Relaxation rate of a birth–death process with inflow

A count n = 0, 1, 2, … rises by one at rate b(n) = 0.5 (inflow) and falls by one at rate d(n) = n + 40n/(n² + 4) (decay + substrate-inhibited removal). Bound the generator's gap Δ, with no cut-off on n.

Bounds are rounded outwards (lower ones down, upper ones up), and the constant B in Hardy's inequality is rounded up. Percentages come from the printed bounds.

For any observable f, the differences f(n+1) − f(n) decay under a tridiagonal matrix whose row n is −d(n), a(n) = b(n) + d(n+1), −b(n+1). Constants drop out, so its lowest level is Δ. A positive trial vector with successive ratios v(n) gives Chen's Barta-type bound Δ ≥ inf κ(n), κ = a(n) − d(n)/v(n−1) − b(n+1)v(n).
With v = 1, κ = (n⁴ + 2n³ − 31n² − 32n + 180)/[(n² + 2n + 5)(n² + 4)], and runs 9, 3, 3/13, −3/13, −3/29, 3/29, …. Its least value is at n = 3, and gives no bound.
With v = 3, κ = (2n⁵ + 4n⁴ + 98n³ + 56n² + 320n + 480)/[3(n² + 2n + 5)(n² + 4)], and runs 8, 8, 94/13, 90/13, 200/29, 204/29, 386/53, …. Its least value is at n = 4, so Δ ≥ 200/29.

From π(n+1)/π(n) = b(n)/d(n+1), the equilibrium π runs 0.9452, 0.0525, 0.0022, …, with median 0. Hardy's inequality gives Δ ≥ 1/(4B), where B is the largest product of a tail's probability and the resistance Σ1/(πb) between it and the median. From the unrounded π, the largest is 0.05479 × 2.116 for n ≥ 1. So Δ ≥ 1/(4 × 0.116) ≥ 2.15.

To force κ ≥ x, take p(n) = b(n+1)v(n) from the pivots p(n) = a(n) − x − b(n)d(n)/p(n−1):
n | b | d | a | p at x = 7.7, rounded down | at 7.8, up
0 | 0.5 | 0 | 9.5 | 1.8 | 1.7
1 | 0.5 | 9 | 12.5 | 2.3 | 2.06
2 | 0.5 | 12 | 331/26 | 2.42 | 2.02
3 | 0.5 | 159/13 | 12.5 | 2.27 | 1.68
4 | 0.5 | 12 | 719/58 | 2.05 | 1.03
5 | 0.5 | 345/29 | 12.5 | 1.89 | −1.07
6 | 0.5 | 12 | 1355/106 | 1.9 | –
7 | 0.5 | 651/53 | 449/34 | 2.27 | –
8 | 0.5 | 216/17 | 467/34 | – | –
As p(7) ≥ 3b(8), continue with v = 3. Then κ(8 + j) − 7.7 ≥ (20j⁵ + 609j⁴ + 7206j³ + 39969j² + 94936j + 52020)/[30(j² + 16j + 68)(j² + 18j + 85)] ≥ 0, so Δ ≥ 7.7. The pivot −1.07 shows that a finite block has a level at or below 7.8, so Δ ≤ 7.8.

The same two tests, with x optimized:
pivots kept | tail v | Δ ≥ | Δ ≤ | width over the best upper bound | seconds
2 | 3 | 6.89 | 8.41 | 20% | 0.2
3 | 3 | 6.89 | 8.07 | 15% | 0.2
5 | 3 | 7.03 | 7.84 | 10% | 0.2
7 | 3 | 7.61 | 7.749 | 1.8% | 0.2
9 | 5/2 | 7.72012 | 7.7231 | 0.039% | 0.2
10 | 9/4 | 7.72027 | 7.72089 | 0.0080% | 0.2
12 | 2 | 7.72029 | 7.72031 | <0.001% | 0.2

So 7.72029 ≤ Δ ≤ 7.72031, a width of under 0.001% of the upper bound. Hardy reaches 28% of that bound, and v = 3 reaches 89%. The test function n has ⟨b⟩/Var n ≈ 0.500/0.0589, about 1.10 times that bound (uncertified).